Effective mass along ∇x from the ground state's density, in a tetragonal lattice with space group P4₂/mcm

In the infinite continuum, H = −∇² + (∇²√ρ)/√ρ has ground state √ρ, where

ρ = 1 − 0.35 C₁ − 0.7 C₂
C₁ = cos x + cos y
C₂ = sin x sin y cos z

The coordinates are the phases of the reciprocal basis vectors, in which ∇² = ∂x² + ∂y² + 0.75∂z². For small k along ∇x the lowest band is φ|k|². Bound φ = m/m*, which is also a mean-field condensate's superfluid fraction at this density.

Bounds are rounded outwards (lower ones down, upper ones up). Percentages come from the printed numbers.

For periodic u, the state √ρ exp(iκ(x + u)) has energy κ²J, where J = ⟨ρ|∇(x + u)|²⟩ is a mean over the cell. The best u is exact to order κ², so φ = min J. Subdividing the cell proves 0.12 ≤ ρ ≤ 1.88, so φ ≥ 0.12. By Cauchy–Schwarz, any conserved current also gives a lower bound. A uniform one gives φ ≥ 1/⟨1/ρ⟩ ≥ 0.75, and straight streamlines (Leggett) the mean of each line's harmonic mean, φ ≥ 0.85. At fixed x, ρ averages to 1 − 0.35 cos x, so the best u(x) gives the harmonic mean of that, φ ≤ 0.937.

Any u has a residual r = ∇·ρ∇(x + u), and correcting it would lower J by exactly ⟨r (−∇·ρ∇)⁻¹ r⟩. Replacing ρ there by its extremes puts the minimum between J − R/0.12 and J − R/1.88, where R = ⟨r (−∇²)⁻¹ r⟩. These ten waves are needed, with −∇²f = tf:

wave | t | mean square
f₁ = sin x | 1 | 1/2
f₂ = cos x sin y cos z | 2.75 | 1/8
f₃ = sin y cos z | 1.75 | 1/4
f₄ = sin x cos y | 2 | 1/4
f₅ = sin 2x | 4 | 1/2
f₆ = cos 2x sin y cos z | 5.75 | 1/8
f₇ = cos x sin 2y cos z | 5.75 | 1/8
f₈ = sin 2x cos 2z | 7 | 1/4
f₉ = sin 2x cos 2y | 8 | 1/4
f₁₀ = sin 2x cos 2y cos 2z | 11 | 1/8

∇x·∇C₁ = −f₁ and ∇x·∇C₂ = f₂. So u = 0 has r = 0.35 f₁ − 0.7 f₂ and R = 0.35²×(1/2)/1 + 0.7²×(1/8)/2.75 ≈ 0.083523, giving 0.303 ≤ φ ≤ 0.956, which gains nothing from below. Next vary u in f₁ and f₂.

−∇·(C₁∇f₁) = f₄ + f₅
−∇·(C₂∇f₁) = −f₆
−∇·(C₁∇f₂) = (7/8) f₃ + (15/8) f₆ + (15/8) f₇
−∇·(C₂∇f₂) = (1/4) f₅ + (7/16) f₈ − (1/2) f₉ − (11/16) f₁₀

With coefficients c₁ and c₂, J = 1 − 0.35 c₁ + 0.175 c₂ + 0.5 c₁² + 0.34375 c₂². Near its minimum, u = 0.35 f₁ − 0.25 f₂ has J ≈ 0.9165 and
r = −0.0125 f₂ − 0.0765625 f₃ + 0.1225 f₄ + 0.07875 f₅ − 0.4090625 f₆ − 0.1640625 f₇ − 0.0765625 f₈ + 0.0875 f₉ + 0.1203125 f₁₀.
Then R ≈ 0.00833 (its largest parts being 44% from f₆, 23% from f₄ and 10% from f₃), so 0.847 ≤ φ ≤ 0.913. The best u has the symmetry of ∇x·∇ρ, and all such waves up to a cutoff give:

symmetrized waves in u | J ≤ | φ ≥ | φ ≤ | width/(1 − φ) | time
4 with t ≤ 2.75 | 0.914 | 0.860 | 0.911 | 54% | 0.9 ms
10 with t ≤ 5 | 0.913 | 0.867 | 0.910 | 45% | 5 ms
23 with t ≤ 10 | 0.9063 | 0.8990 | 0.9059 | 7.3% | 1 ms
51 with t ≤ 17 | 0.9053 | 0.9036 | 0.9052 | 1.7% | 2 ms
113 with t ≤ 30 | 0.90500 | 0.90477 | 0.90499 | 0.23% | 7 ms
251 with t ≤ 52.75 | 0.904954 | 0.904934 | 0.904953 | 0.020% | 15 ms
554 with t ≤ 90 | 0.9049494 | 0.9049482 | 0.9049494 | 0.0013% | 41 ms

So 1.1050341 ≤ m*/m ≤ 1.1050357. Second order in ρ − 1 gives 1 − 0.083523, which is provably too high, by about 12% of 1 − φ. Along ∇z, φ lies in [0.9813, 0.9814], so that direction is lighter.

Changing the modulation gives:

ρ | second order | certified φ
1 − 0.175 C₁ − 0.35 C₂ | 0.9791 | [0.9785, 0.9786]
1 − 0.7 C₂ | 0.9777 | [0.9767, 0.9768]
1 − 0.35 C₁ | 0.9388 | [0.9341, 0.9342]